CO₃²⁹⁺ as a trapezoid: a lower bound from the local energy of a combination of Slater functions

An electron moves around these fixed nuclei, with positions (x, y, z) in bohr:
  1: charge 6 at (−0.092, 0.105, 0)
  2: charge 8 at (−0.092, −0.075, 0)
  3: charge 8 at (0.065, 0.195, 0)
  4: charge 8 at (0.065, −0.165, 0)
E is the ground-state energy. In atomic units, without the constant repulsion between the nuclei, H = −∇²/2 + V, where V is the sum over the nuclei of −(charge)/(distance from the nucleus). Write Δ for ∇².
A variational calculation with many Gaussians gives E ≈ −139.6 (computed). The task is to prove a lower bound without a basis set.

Terms that are alike share a coefficient, and are written as sums:
  Σ is over all the nuclei
  Σ_B is over nucleus 2
  Σ_C is over nucleus 3
  Σ_D is over nucleus 4
  Σ_K is over the pair (1, 2), 0.18 apart
  Σ_L is over the pair (1, 3), 0.18 apart
  Σ_M is over the pair (2, 4), 0.18 apart
  Σ_N is over the pair (3, 4), 0.36 apart
Inside a sum, a is the electron's distance from the first nucleus and b from the second. So |∇a| = 1 and Δa = 2/a, and c = ∇a·∇b is the cosine of the angle between the directions to the two nuclei. Also r² = x² + y² + z².

For a positive function P, which may have cusps but no kink across a surface, the local energy of φ = P is
  W = Hφ/φ = V − ΔP/(2P).
For any state ψ, integration by parts gives ⟨ψ|H − W|ψ⟩ = ∫|∇ψ − ψ∇φ/φ|²/2 ≥ 0, so E ≥ inf W (Barta's inequality). If P is a linear combination of fixed functions, W ≥ a given bound is one linear constraint on the coefficients for each point, so the best bound comes from linear programs, and needs no integrals. Only a few constraints are active. Adding a multiple of f to P changes W at the rate ((V − W)f − Δf/2)/P. The sum of these rates, weighted by the active constraints' Lagrange multipliers, is the rate at which the best bound starts to change, so it gives the coefficient's sign. The exception is an f that outgrows P far away, as a negative coefficient would then make P negative. Limits are for ε → 0⁺. Where W diverges, the constraint is that its leading coefficient is not negative, and the rates are those of that coefficient. The rates use the printed coefficients. Multipliers and optimized values are only computed. The multipliers add up to 1, apart from those where W diverges, and negligible ones are left out. “Proved” means that P > 0 and W ≥ the bound were verified for all configurations by interval arithmetic on boxes, with 1/r as a coordinate far away, and with each pole bounded through its coefficient. Proved bounds are rounded down, and the gaps and their percentages come from the bounds and E as printed.

Far away, W tends to −k²/2 if P falls off as exp(−kr), so the bound can only approach E if k ≤ √(−2E) ≈ 16.7. Start with equal orbitals on all the nuclei, P = Σ(exp(−15a)). At a nucleus, W has a pole with coefficient 15/P minus the charge. For one nucleus of each kind:
  nucleus 1: P ≈ 1.143, coefficient 7.123
  nucleus 2: P ≈ 1.143, coefficient 5.123
  nucleus 3: P ≈ 1.080, coefficient 5.889
  nucleus 4: P ≈ 1.080, coefficient 5.889
No pole is negative, and E ≥ −201 is proved, which leaves a gap of 61 to the computed E. W is lowest at (0.02, 0, 0), 0.13 from nucleus 2, which is constraint (1).

Each new term comes from a scan of simple ones, with exponents and constants sized from the variational calculation. Every candidate in turn is added, with all the coefficients roughly optimized, and is set aside if that fails or makes them very large. One of the rest is picked by how close its bound comes to the computed E, with a penalty for a long formula. The other candidates shown are sampled afterwards, favouring those that gain, but leaving out any that beat it or nearly tie. Pairs of the candidates shown are tried too, though some may be skipped. A pair is kept only if it looks clearly better than those tried that include the term picked and have no tiny coefficient. The search also tries dropping a term that it added earlier. These tries are reported only when they are adopted.

Round 1. About 160 candidates are tried for a term βf, including these:
  f = Σ_K(exp(−7.5a − 7.5b)/(a + b)), Δf = Σ_K((−15/(a(a + b)) − 15/(b(a + b)) + 112.5(1 + c)/(a + b) − 2/(a(a + b)²) − 2/(b(a + b)²) + 30(1 + c)/(a + b)² + 4(1 + c)/(a + b)³) exp(−7.5a − 7.5b)).
  f = exp(−20√(0.05 + r²)), Δf = (400r²/(0.05 + r²) + 20r²/((0.05 + r²)√(0.05 + r²)) − 60/√(0.05 + r²)) exp(−20√(0.05 + r²)).
  f = x² exp(−20√(0.02 + r²)), Δf = (2 + 400r²x²/(0.02 + r²) + 20r²x²/((0.02 + r²)√(0.02 + r²)) − 140x²/√(0.02 + r²)) exp(−20√(0.02 + r²)).
  f = Σ_N(exp(−7.5a − 7.5b)), Δf = Σ_N((−15/a − 15/b + 112.5(1 + c)) exp(−7.5a − 7.5b)).
  f = y² exp(−20√(0.02 + r²)), Δf = (2 + 400r²y²/(0.02 + r²) + 20r²y²/((0.02 + r²)√(0.02 + r²)) − 140y²/√(0.02 + r²)) exp(−20√(0.02 + r²)).
  f = Σ_L(exp(−3a − 12b)), Δf = Σ_L((−6/a − 24/b + 153 + 72c) exp(−3a − 12b)).
With all the coefficients optimized again:
  f | rate at (1) | best β | bound
  Σ_K(exp(−7.5a − 7.5b)/(a + b)) | 6.3 | no gain (meaning under about 1% of what is left to gain)
  exp(−20√(0.05 + r²)) | 4.6 | 75 | −175
  x² exp(−20√(0.02 + r²)) | −0.13 | −17 | −199
  Σ_N(exp(−7.5a − 7.5b)) | 15 | 4.3 | −188
  y² exp(−20√(0.02 + r²)) | −0.16 | −38 | −195
  Σ_L(exp(−3a − 12b)) | −0.00061 | no gain
Keep exp(−20√(0.05 + r²)), so that P = Σ(exp(−15a)) + β exp(−20√(0.05 + r²)).
With β = 80, E ≥ −175 is proved, which leaves a gap of 35.
At the optimum, the active constraint is:
  (1) (−0.02, −0.14, 0), 0.089 from nucleus 4: multiplier 1

Round 2. About 160 candidates are tried for a term γf, including these:
  f = Σ_L((b − a) exp(−15b)), Δf = Σ_L((−2/a + 2/b − 60 + 30a/b − 225a + 225b + 30c) exp(−15b)).
  f = Σ_K(exp(−7.5a − 7.5b)), Δf = Σ_K((−15/a − 15/b + 112.5(1 + c)) exp(−7.5a − 7.5b)).
  f = y² exp(−20√(0.02 + r²)).
  f = Σ_M(exp(−20a − 20b)), Δf = Σ_M((−40/a − 40/b + 800 + 800c) exp(−20a − 20b)).
With all the coefficients optimized again:
  f | rate at (1) | best γ | bound
  Σ_L((b − a) exp(−15b)) | −0.043 | no gain
  Σ_K(exp(−7.5a − 7.5b)) | −3.2 | −0.38 | −173
  y² exp(−20√(0.02 + r²)) | 0.050 | 140 | −167
  Σ_M(exp(−20a − 20b)) | 9.1 | 0.50 | −169
Keep y² exp(−20√(0.02 + r²)), so that P = Σ(exp(−15a)) + β exp(−20√(0.05 + r²)) + γy² exp(−20√(0.02 + r²)).
With γ = 140 and β = 60, E ≥ −168 is proved, which leaves a gap of 28.
At the optimum, the active constraints are:
  (1) (−0.102, −0.013, 0), 0.063 from nucleus 2: multiplier 0.64
  (2) (−0.02, −0.14, 0), 0.089 from nucleus 4: multiplier 0.36

Round 3. About 160 candidates are tried for a term δf, including these:
  f = x exp(−15√(0.02 + r²))/(0.02 + r²), Δf = (−75x/((0.02 + r²)√(0.02 + r²)) − 10x/(0.02 + r²)² + 225r²x/(0.02 + r²)² + 75r²x/((0.02 + r²)²√(0.02 + r²)) + 8r²x/(0.02 + r²)³) exp(−15√(0.02 + r²)).
  f = Σ_N(ab exp(−10a − 10b)), Δf = Σ_N((2a/b + 2b/a − 20a(2 + c) − 20b(2 + c) + 2c + 200ab(1 + c)) exp(−10a − 10b)).
  f = Σ_D(exp(−20a)), Δf = Σ_D((400 − 40/a) exp(−20a)).
  f = Σ_N(exp(−15a)/(0.1 + b)), Δf = Σ_N((−30/(a(0.1 + b)) + 225/(0.1 + b) − 2/(b(0.1 + b)²) + 30c/(0.1 + b)² + 2/(0.1 + b)³) exp(−15a)).
  f = Σ_N(b² exp(−15a)), Δf = Σ_N((6 − 30b²/a + 225b² − 60bc) exp(−15a)). It outgrows P far away, so δ ≥ 0.
  f = Σ_K(exp(−7.5a − 7.5b)).
  f = Σ_B(a² exp(−40a)), Δf = Σ_B((6 − 240a + 1600a²) exp(−40a)).
With all the coefficients optimized again:
  f | rates at (1), (2) | weighted sum | best δ | bound
  x exp(−15√(0.02 + r²))/(0.02 + r²) | −33, −1.7 | −22 | −0.28 | −162.7
  Σ_N(ab exp(−10a − 10b)) | −0.018, −0.0021 | −0.012 | −23 | −167.0
  Σ_D(exp(−20a)) | −2.0, −5.1 | −3.1 | −0.23 | −166.7
  Σ_N(exp(−15a)/(0.1 + b)) | −6.7, −2.9 | −5.3 | −0.075 | −166.9
  Σ_N(b² exp(−15a)) | −0.18, −0.026 | −0.12 | no gain
  Σ_K(exp(−7.5a − 7.5b)) | 26, −4.0 | 15 | 0.46 | −162.4
  Σ_B(a² exp(−40a)) | 0.084, 0.015 | 0.059 | 120 | −164.6
Keep Σ_K(exp(−7.5a − 7.5b)), so that P = Σ(exp(−15a)) + β exp(−20√(0.05 + r²)) + γy² exp(−20√(0.02 + r²)) + δ Σ_K(exp(−7.5a − 7.5b)).
With δ = 0.5, γ = 260 and β = 40, E ≥ −163 is proved, which leaves a gap of 23.

Round 4. So far k = 15. Try other values in P = Σ(exp(−ka)) + β exp(−20√(0.05 + r²)) + γy² exp(−20√(0.02 + r²)) + δ Σ_K(exp(−0.5ka − 0.5kb)), optimizing the coefficients for each:
  k = 12: −168.9
  k = 13: −163.4
  k = 14: −159.6
  k = 15: −162.4
  k = 16: −169.5
Keep k = 14, so that P = Σ(exp(−14a)) + β exp(−20√(0.05 + r²)) + γy² exp(−20√(0.02 + r²)) + δ Σ_K(exp(−7a − 7b)).
With δ = 1.4, γ = 500 and β = 37, E ≥ −160 is proved, which leaves a gap of 20.
At the optimum, the active constraints are:
  (1) (−0.047, −0.094, 0), 0.049 from nucleus 2: multiplier 0.73
  (2) (−0.03, −0.02, 0), 0.083 from nucleus 2: multiplier 0.27

Round 5. About 160 candidates are tried for a term ηf, including these:
  f = Σ_N(a exp(−14b)), Δf = Σ_N((2/a − 28a/b + 196a − 28c) exp(−14b)). It outgrows P far away, so η ≥ 0.
  f = Σ_K(exp(−14a)/(0.5 + b)), Δf = Σ_K((−28/(a(0.5 + b)) + 196/(0.5 + b) − 2/(b(0.5 + b)²) + 28c/(0.5 + b)² + 2/(0.5 + b)³) exp(−14a)).
  f = Σ_C(a² exp(−20a)), Δf = Σ_C((6 − 120a + 400a²) exp(−20a)).
  f = Σ_L(a exp(−14b)), Δf = Σ_L((2/a − 28a/b + 196a − 28c) exp(−14b)). It outgrows P far away, so η ≥ 0.
  f = Σ_D(a² exp(−40a)), Δf = Σ_D((6 − 240a + 1600a²) exp(−40a)).
With all the coefficients optimized again:
  f | rates at (1), (2) | weighted sum | best η | bound
  Σ_N(a exp(−14b)) | −4.7, −2.1 | −4.0 | no gain
  Σ_K(exp(−14a)/(0.5 + b)) | −10, −6.3 | −9.0 | −0.43 | −156.0
  Σ_C(a² exp(−20a)) | −0.023, −0.023 | −0.023 | −18 | −159.3
  Σ_L(a exp(−14b)) | −0.27, −0.35 | −0.29 | no gain
  Σ_D(a² exp(−40a)) | −0.012, −0.0061 | −0.010 | −39 | −159.2
Keep Σ_K(exp(−14a)/(0.5 + b)), so that P = Σ(exp(−14a)) + β exp(−20√(0.05 + r²)) + γy² exp(−20√(0.02 + r²)) + δ Σ_K(exp(−7a − 7b)) + η Σ_K(exp(−14a)/(0.5 + b)).
With η = −0.43, δ = 1.1, γ = 400 and β = 36.6, E ≥ −156.4 is proved, which leaves a gap of 17.
At the optimum, the active constraints are:
  (1) (−0.041, −0.109, 0.001), 0.061 from nucleus 2: multiplier 0.54
  (2) (0.17, 0, 0.2), 0.28 from nucleus 4: multiplier 0.33
  (3) (−0.05, −0.01, 0), 0.077 from nucleus 2: multiplier 0.11
  (4) (−0.07, 0.09, 0), 0.027 from nucleus 1: multiplier 0.02

Round 6. About 150 candidates are tried for a term ζf, including these:
  f = Σ_M((a − b) exp(−14a)), Δf = Σ_M((2/a − 2/b − 56 + 28b/a + 196a − 196b + 28c) exp(−14a)).
  f = Σ_N(a exp(−14b)). It outgrows P far away, so ζ ≥ 0.
  f = Σ_M(exp(−11.2a − 2.8b)), Δf = Σ_M((−22.4/a − 5.6/b + 7.84(17 + 8c)) exp(−11.2a − 2.8b)).
  f = Σ_N((b² − a²) exp(−20b)), Δf = Σ_N((40a²/b − 120b − 400a² + 80ac + 400b²) exp(−20b)).
With all the coefficients optimized again:
  f | rates at (1), (2), (3), (4) | weighted sum | best ζ | bound
  Σ_M((a − b) exp(−14a)) | 6.6, 0.28, 0.011, 2.3 | 3.7 | 0.89 | −153.8
  Σ_N(a exp(−14b)) | −4.8, 0.68, −1.9, −0.82 | −2.6 | no gain
  Σ_M(exp(−11.2a − 2.8b)) | 24, 1.0, 2.2, −13 | 13 | 0.52 | −154.4
  Σ_N((b² − a²) exp(−20b)) | 1.4, 0.37, 0.27, −0.014 | 0.91 | 1.6 | −154.7
Keep Σ_M((a − b) exp(−14a)), so that P = Σ(exp(−14a)) + β exp(−20√(0.05 + r²)) + γy² exp(−20√(0.02 + r²)) + δ Σ_K(exp(−7a − 7b)) + η Σ_K(exp(−14a)/(0.5 + b)) + ζ Σ_M((a − b) exp(−14a)).
With ζ = 0.8, η = −0.4, δ = 1.1, γ = 320 and β = 35, E ≥ −154.1 is proved, which leaves a gap of 15.
At the optimum, the active constraints are:
  (1) (0.19, 0, 0.19), 0.28 from nucleus 4: multiplier 0.49
  (2) (−0.03, 0.16, 0), 0.083 from nucleus 1: multiplier 0.39
  (3) (−0.059, −0.025, 0), 0.060 from nucleus 2: multiplier 0.1
  (4) (−0.055, −0.058, 0), 0.041 from nucleus 2: multiplier 0.02

Round 7. About 150 candidates are tried for a term κf, including these:
  f = Σ_M(ab exp(−7a − 7b)), Δf = Σ_M((2a/b + 2b/a − 14a(2 + c) − 14b(2 + c) + 2c + 98ab(1 + c)) exp(−7a − 7b)). It outgrows P far away, so κ ≥ 0.
  f = Σ_K(exp(−14a)/(0.1 + b)), Δf = Σ_K((−28/(a(0.1 + b)) + 196/(0.1 + b) − 2/(b(0.1 + b)²) + 28c/(0.1 + b)² + 2/(0.1 + b)³) exp(−14a)).
  f = Σ_L(exp(−7a − 7b)), Δf = Σ_L((−14/a − 14/b + 98 + 98c) exp(−7a − 7b)).
  f = Σ_N(ab exp(−10a − 10b)).
  f = Σ_M(b² exp(−14a)), Δf = Σ_M((6 − 28b²/a + 196b² − 56bc) exp(−14a)). It outgrows P far away, so κ ≥ 0.
  f = Σ_L((b² − a²) exp(−20b)), Δf = Σ_L((40a²/b − 120b − 400a² + 80ac + 400b²) exp(−20b)).
With all the coefficients optimized again:
  f | rates at (1), (2), (3), (4) | weighted sum | best κ | bound
  Σ_M(ab exp(−7a − 7b)) | 0.92, −0.071, −0.24, −0.53 | 0.39 | 2.3 | −153.5
  Σ_K(exp(−14a)/(0.1 + b)) | −4.6, −16, 26, −14 | −6.2 | no gain
  Σ_L(exp(−7a − 7b)) | 1.2, 34, −5.9, −6.1 | 13 | 0.17 | −151.9
  Σ_N(ab exp(−10a − 10b)) | 0.18, −0.0020, −0.024, −0.046 | 0.084 | 17 | −152.9
  Σ_M(b² exp(−14a)) | 0.34, −0.24, −0.13, −1.1 | 0.038 | no gain
  Σ_L((b² − a²) exp(−20b)) | 0.072, 1.2, −0.021, −0.025 | 0.50 | 8.2 | −151.4
Keep Σ_L((b² − a²) exp(−20b)), so that P = Σ(exp(−14a)) + β exp(−20√(0.05 + r²)) + γy² exp(−20√(0.02 + r²)) + δ Σ_K(exp(−7a − 7b)) + η Σ_K(exp(−14a)/(0.5 + b)) + ζ Σ_M((a − b) exp(−14a)) + κ Σ_L((b² − a²) exp(−20b)).
With κ = 8, ζ = 1.5, η = −0.45, δ = 1.2, γ = 220 and β = 25, E ≥ −151.8 is proved, which leaves a gap of 12.

So far, P = Σ(exp(−14a)) + 25 exp(−20√(0.05 + r²)) + 220y² exp(−20√(0.02 + r²)) + 1.2 Σ_K(exp(−7a − 7b)) − 0.45 Σ_K(exp(−14a)/(0.5 + b)) + 1.5 Σ_M((a − b) exp(−14a)) + 8 Σ_L((b² − a²) exp(−20b))
gives E ≥ −151.8. The gap is 8.7% of the binding energy, −E.

The search went further. Those steps are left out, as each gained little or was not proved, but they did lead to a better bound. The best one proved is E ≥ −150.1, which leaves a gap of 11, and comes from
  P = Σ(exp(−14a)) + 24 exp(−20√(0.05 + r²)) + 200y² exp(−20√(0.02 + r²)) + 1.3 Σ_K(exp(−7a − 7b)) − 0.4 Σ_K(exp(−14a)/(0.5 + b)) + 1.5 Σ_M((a − b) exp(−14a)) + 8 Σ_L((b² − a²) exp(−20b)) + 2.3 Σ_N((b² − a²) exp(−20b)).